Density-matrix bounds for aminodiazomethane (H₂NCHNN) as it twists about C–N3, (6e, 6o)

The model geometry is Cs, with these bond lengths in Å: N1–N2 1.14; C–N2 1.30; C–N3 1.41; C–H1 1.08; N3–H2, N3–H3 1.01. Angles: N1–N2–C 180°, N2–C–N3 120°, H1–C–N3 123°, H2–N3–C 117°. Dihedrals: N2–C–N3–H2 −68°, H1–C–N3–H2 112°. From there the two halves turn rigidly about C–N3, until the dihedral N2–C–N3–H2 is θ = 0°, 30°, 60°, 90°, 120°, 150° and 180°. At each point H is the Coulomb Hamiltonian of 6 electrons in the 6 natural orbitals of a singlet CASSCF/def2-SVP solution, with 12 inner orbitals kept full. This finite model is defined by its integrals in double precision, and its lower bounds say nothing about the continuum.

Orbitals at 60° (main atomic weights):
1: σ(C–N3); N3 2p 45%, C 2p 32%
2: mixed; N1 2p 68%, C 2p 22%
3: π(N1–N2); N2 2p 56%, N1 2p 41%
4: π*(N1–N2); N1 2p 58%, N2 2p 39%
5: π*(N1–N2, C–N2); N2 2p 36%, N1 2p 29%, C 2p 28%
6: σ*(C–N3); C 2p 31%, N3 2p 28%, C 2s 21%

E(θ) is H's lowest singlet eigenvalue, in millihartree (mEh) from −202.697 hartree. The correlation energy will mean its depth below the restricted Hartree–Fock solution of H that is reached from Φ, the closed-shell determinant of these orbitals with most weight in that state. How do the lower bounds hold up along this path, and do MP2 or coupled cluster fall below them?

Energy bounds are rounded outwards (lower ones down, upper ones up), and MP2, CCSD and CCSD(T) energies towards E. The bounds' gaps, and the percentages that follow, come from the printed numbers.

⟨H⟩ is linear in the one- and two-electron density matrices (the moments), so its minimum under conditions that every state obeys is a lower bound, here certified in interval arithmetic. The minimizing moments are called the optimum. With annihilators a, occupations n = a†a and their total N, ⟨B†B⟩ ≥ 0 for any linear combination B of monomials aa (D), a†a† (Q) or a†a (G). For aaa (T1) or a†aa (T2), the three-electron terms cancel in ⟨B†B + BB†⟩ ≥ 0. The moments are spin-invariant, and obey the sum rules ⟨X(N − 6)⟩ = ⟨XS_z⟩ = 0 for X = 1 or a†a.

Full CI gives the trial state Ψ, which is numerically exact, so the gaps below are the lower bounds' own slack.
θ | natural occupations | weight of Φ | correlation energy | E ≤
0° | 1.98 1.93 1.93 0.07 0.07 0.02 | 0.93 | 93.7 | −94.151
30° | 1.98 1.93 1.93 0.07 0.07 0.02 | 0.93 | 93.5 | −91.913
60° | 1.98 1.94 1.93 0.07 0.06 0.01 | 0.93 | 95.1 | −97.601
90° | 1.99 1.94 1.93 0.07 0.06 0.01 | 0.93 | 97.2 | −105.679
120° | 1.99 1.94 1.93 0.07 0.06 0.01 | 0.93 | 97.8 | −107.730
150° | 1.98 1.94 1.93 0.07 0.06 0.01 | 0.93 | 96.1 | −101.644
180° | 1.98 1.93 1.93 0.07 0.07 0.02 | 0.93 | 94.1 | −93.729

Lower bounds, with each gap as a share of the correlation energy:
θ | DQ | DQG | DQG+T1 | DQG+T1+T2
0° | −343 (266%) | −100.09 (6.3%) | −96.27 (2.3%) | −94.751 (0.64%)
30° | −339 (264%) | −97.95 (6.5%) | −94.02 (2.3%) | −92.499 (0.63%)
60° | −351 (266%) | −103.12 (5.8%) | −99.73 (2.2%) | −98.239 (0.67%)
90° | −367 (269%) | −110.63 (5.1%) | −107.85 (2.2%) | −106.369 (0.71%)
120° | −370 (268%) | −112.57 (4.9%) | −109.91 (2.2%) | −108.431 (0.72%)
150° | −359 (268%) | −106.86 (5.4%) | −103.79 (2.2%) | −102.310 (0.69%)
180° | −343 (265%) | −99.59 (6.2%) | −95.84 (2.2%) | −94.335 (0.64%)
mean seconds | 0.05 | 0.09 | 0.2 | 1.2

Next is the DQG optimum, uncertified. An eigenvalue is the least value of a condition's mean square over B with coefficients of norm 1 (– if above −10⁻⁵).
θ | DQG gap | largest difference from Ψ's occupations | T1 eigenvalue | T2 eigenvalue | gap closed by T1
0° | 5.939 | 0.0092 | −0.0098 | −0.015 | 64%
30° | 6.037 | 0.0094 | −0.010 | −0.016 | 65%
60° | 5.519 | 0.0086 | −0.0089 | −0.013 | 61%
90° | 4.951 | 0.0078 | −0.0075 | −0.011 | 56%
120° | 4.84 | 0.0076 | −0.0072 | −0.010 | 55%
150° | 5.216 | 0.0082 | −0.0081 | −0.012 | 59%
180° | 5.861 | 0.0091 | −0.0098 | −0.015 | 64%

At 30°, where the DQG gap is largest in mEh, Ψ has the leading weights |222000⟩ 0.927, |220200⟩ 0.022, |202020⟩ 0.021 (digits are occupations of that point's natural orbitals, in order). The DQG optimum violates T1, for example on orbitals 2 [mixed], 3 [π(N1–N2)], 4 [π*(N1–N2)] and 5 [π*(N1–N2, C–N2)]. Take B₁ = a₅↑a₃↓a₃↑ and B₂ = a₄↓a₃↑a₂↑ (braces are anticommutators).
rounded mean of | Ψ | DQG
{B₁†, B₁} = n₃↑n₃↓n₅↑ + (1−n₃↑)(1−n₃↓)(1−n₅↑) = 1 − n₃↑ − n₃↓ − n₅↑ + n₃↑n₃↓ + n₃↑n₅↑ + n₃↓n₅↑ | 0.0446 | 0.0415
{B₂†, B₂} = n₂↑n₃↑n₄↓ + (1−n₂↑)(1−n₃↑)(1−n₄↓) | 0.0057 | 0.0026
{B₁†, B₂} = −[n₃↑ + (1−n₃↑)]a†₃↓a†₅↑a₄↓a₂↑ = −a†₃↓a†₅↑a₄↓a₂↑ | 0.0151 | 0.0174
In the last column the cross term's size exceeds the Cauchy–Schwarz limit √(0.0415×0.0026) = 0.0104. For B = B₁ − 2B₂, ⟨B†B + BB†⟩ = 0.0415 + 4×0.0026 − 4×0.0174 = −0.0177, against 0.0070 in Ψ. Alone, this 2×2 block gives E ≥ −97.70, closing 4.1% of the gap.

That optimum also violates T2, for example on orbitals 2 [mixed], 3 [π(N1–N2)], 4 [π*(N1–N2)] and 5 [π*(N1–N2, C–N2)]. Take B₁ = a†₃↓a₃↑a₂↑ and B₂ = a†₅↓a₄↑a₃↑.
rounded mean of | Ψ | DQG
{B₁†, B₁} = n₂↑n₃↑(1−n₃↓) + (1−n₂↑)(1−n₃↑)n₃↓ = n₃↓ + n₂↑n₃↑ − n₂↑n₃↓ − n₃↑n₃↓ | 0.0057 | 0.0035
{B₂†, B₂} = n₃↑n₄↑(1−n₅↓) + (1−n₃↑)(1−n₄↑)n₅↓ | 0.0018 | 0.0003
{B₁†, B₂} = −[n₃↑ + (1−n₃↑)]a†₂↑a†₅↓a₄↑a₃↓ = −a†₂↑a†₅↓a₄↑a₃↓ | −0.0020 | −0.0052
In the last column the cross term's size exceeds the Cauchy–Schwarz limit √(0.0035×0.0003) = 0.0010. For B = B₁ + B₂, ⟨B†B + BB†⟩ = 0.0035 + 0.0003 − 2×0.0052 = −0.0066, against 0.0035 in Ψ. Alone, this 2×2 block gives E ≥ −97.83, closing 2.0% of the gap.

At 60°, Ψ has the leading weights |222000⟩ 0.928, |220200⟩ 0.023, |202020⟩ 0.019. The DQG optimum violates T1, for example on orbitals 2 [mixed], 3 [π(N1–N2)], 4 [π*(N1–N2)] and 5 [π*(N1–N2, C–N2)]. Take B₁ = a₅↑a₃↓a₃↑ and B₂ = a₄↓a₃↑a₂↑.
rounded mean of | Ψ | DQG
{B₁†, B₁} = n₃↑n₃↓n₅↑ + (1−n₃↑)(1−n₃↓)(1−n₅↑) = 1 − n₃↑ − n₃↓ − n₅↑ + n₃↑n₃↓ + n₃↑n₅↑ + n₃↓n₅↑ | 0.0428 | 0.0423
{B₂†, B₂} = n₂↑n₃↑n₄↓ + (1−n₂↑)(1−n₃↑)(1−n₄↓) | 0.0062 | 0.0037
{B₁†, B₂} = −[n₃↑ + (1−n₃↑)]a†₃↓a†₅↑a₄↓a₂↑ = −a†₃↓a†₅↑a₄↓a₂↑ | 0.0155 | 0.0181
In the last column the cross term's size exceeds the Cauchy–Schwarz limit √(0.0423×0.0037) = 0.0125. For B = B₁ − 2B₂, ⟨B†B + BB†⟩ = 0.0423 + 4×0.0037 − 4×0.0181 = −0.0153, against 0.0056 in Ψ. Alone, this 2×2 block gives E ≥ −102.89, closing 4.2% of the gap.

That optimum also violates T2, for example on orbitals 2 [mixed], 3 [π(N1–N2)], 4 [π*(N1–N2)] and 5 [π*(N1–N2, C–N2)]. Take B₁ = a†₂↓a₃↓a₃↑ and B₂ = a†₅↓a₄↑a₃↓.
rounded mean of | Ψ | DQG
{B₁†, B₁} = (1−n₂↓)n₃↑n₃↓ + n₂↓(1−n₃↑)(1−n₃↓) = n₂↓ − n₂↓n₃↑ − n₂↓n₃↓ + n₃↑n₃↓ | 0.0435 | 0.0422
{B₂†, B₂} = n₃↓n₄↑(1−n₅↓) + (1−n₃↓)(1−n₄↑)n₅↓ | 0.0070 | 0.0042
{B₁†, B₂} = −[n₃↓ + (1−n₃↓)]a†₃↑a†₅↓a₄↑a₂↓ = −a†₃↑a†₅↓a₄↑a₂↓ | 0.0155 | 0.0181
In the last column the cross term's size exceeds the Cauchy–Schwarz limit √(0.0422×0.0042) = 0.0133. For B = B₁ − 2B₂, ⟨B†B + BB†⟩ = 0.0422 + 4×0.0042 − 4×0.0181 = −0.0134, against 0.0095 in Ψ. Alone, this 2×2 block gives E ≥ −102.96, closing 2.9% of the gap.

At 180°, Ψ has the leading weights |222000⟩ 0.927, |220200⟩ 0.023, |202020⟩ 0.021. The DQG optimum violates T1, for example on orbitals 2 [mixed], 3 [π(N1–N2)], 4 [π*(N1–N2)] and 5 [π*(N1–N2, C–N2)]. Take B₁ = a₅↑a₃↓a₃↑ and B₂ = a₄↓a₃↑a₂↑.
rounded mean of | Ψ | DQG
{B₁†, B₁} = n₃↑n₃↓n₅↑ + (1−n₃↑)(1−n₃↓)(1−n₅↑) = 1 − n₃↑ − n₃↓ − n₅↑ + n₃↑n₃↓ + n₃↑n₅↑ + n₃↓n₅↑ | 0.0447 | 0.0423
{B₂†, B₂} = n₂↑n₃↑n₄↓ + (1−n₂↑)(1−n₃↑)(1−n₄↓) | 0.0059 | 0.0030
{B₁†, B₂} = −[n₃↑ + (1−n₃↑)]a†₃↓a†₅↑a₄↓a₂↑ = −a†₃↓a†₅↑a₄↓a₂↑ | 0.0154 | 0.0178
In the last column the cross term's size exceeds the Cauchy–Schwarz limit √(0.0423×0.0030) = 0.0113. For B = B₁ − 2B₂, ⟨B†B + BB†⟩ = 0.0423 + 4×0.0030 − 4×0.0178 = −0.0169, against 0.0067 in Ψ. Alone, this 2×2 block, the better of two tried, gives E ≥ −99.34, closing 4.3% of the gap.

MP2, CCSD (iterated from the CISD amplitudes) and CCSD(T) are floating-point values for the same H, on the restricted Hartree–Fock solution that Φ relaxes to.
θ | HOMO–LUMO gap (hartree) | MP2 | CCSD | CCSD(T)
0° | 0.63 | −71.8 | −92.33 | −93.28
30° | 0.62 | −69.4 | −90.07 | −91.04
60° | 0.65 | −75.5 | −95.83 | −96.70
90° | 0.69 | −84.0 | −103.99 | −104.75
120° | 0.70 | −86.1 | −106.06 | −106.79
150° | 0.67 | −79.8 | −99.92 | −100.73
180° | 0.63 | −71.4 | −91.91 | −92.85
All the values shown lie above the upper bounds, and so above E.

One point's lower bound and another's upper bound enclose E(30°) − E(120°), which the trial energies put at 15.817.
conditions | at least | at most | width over that
DQG | −97.95 − (−107.730) = 9.78 | −91.913 − (−112.57) = 20.657 | 69%
DQG+T1 | −94.02 − (−107.730) = 13.71 | −91.913 − (−109.91) = 17.997 | 27%
DQG+T1+T2 | −92.499 − (−107.730) = 15.231 | −91.913 − (−108.431) = 16.518 | 8.1%
DQG+T1+T2 proves that 120° is the lowest of these points in this orbital space, whereas DQG+T1 cannot rule out 90°.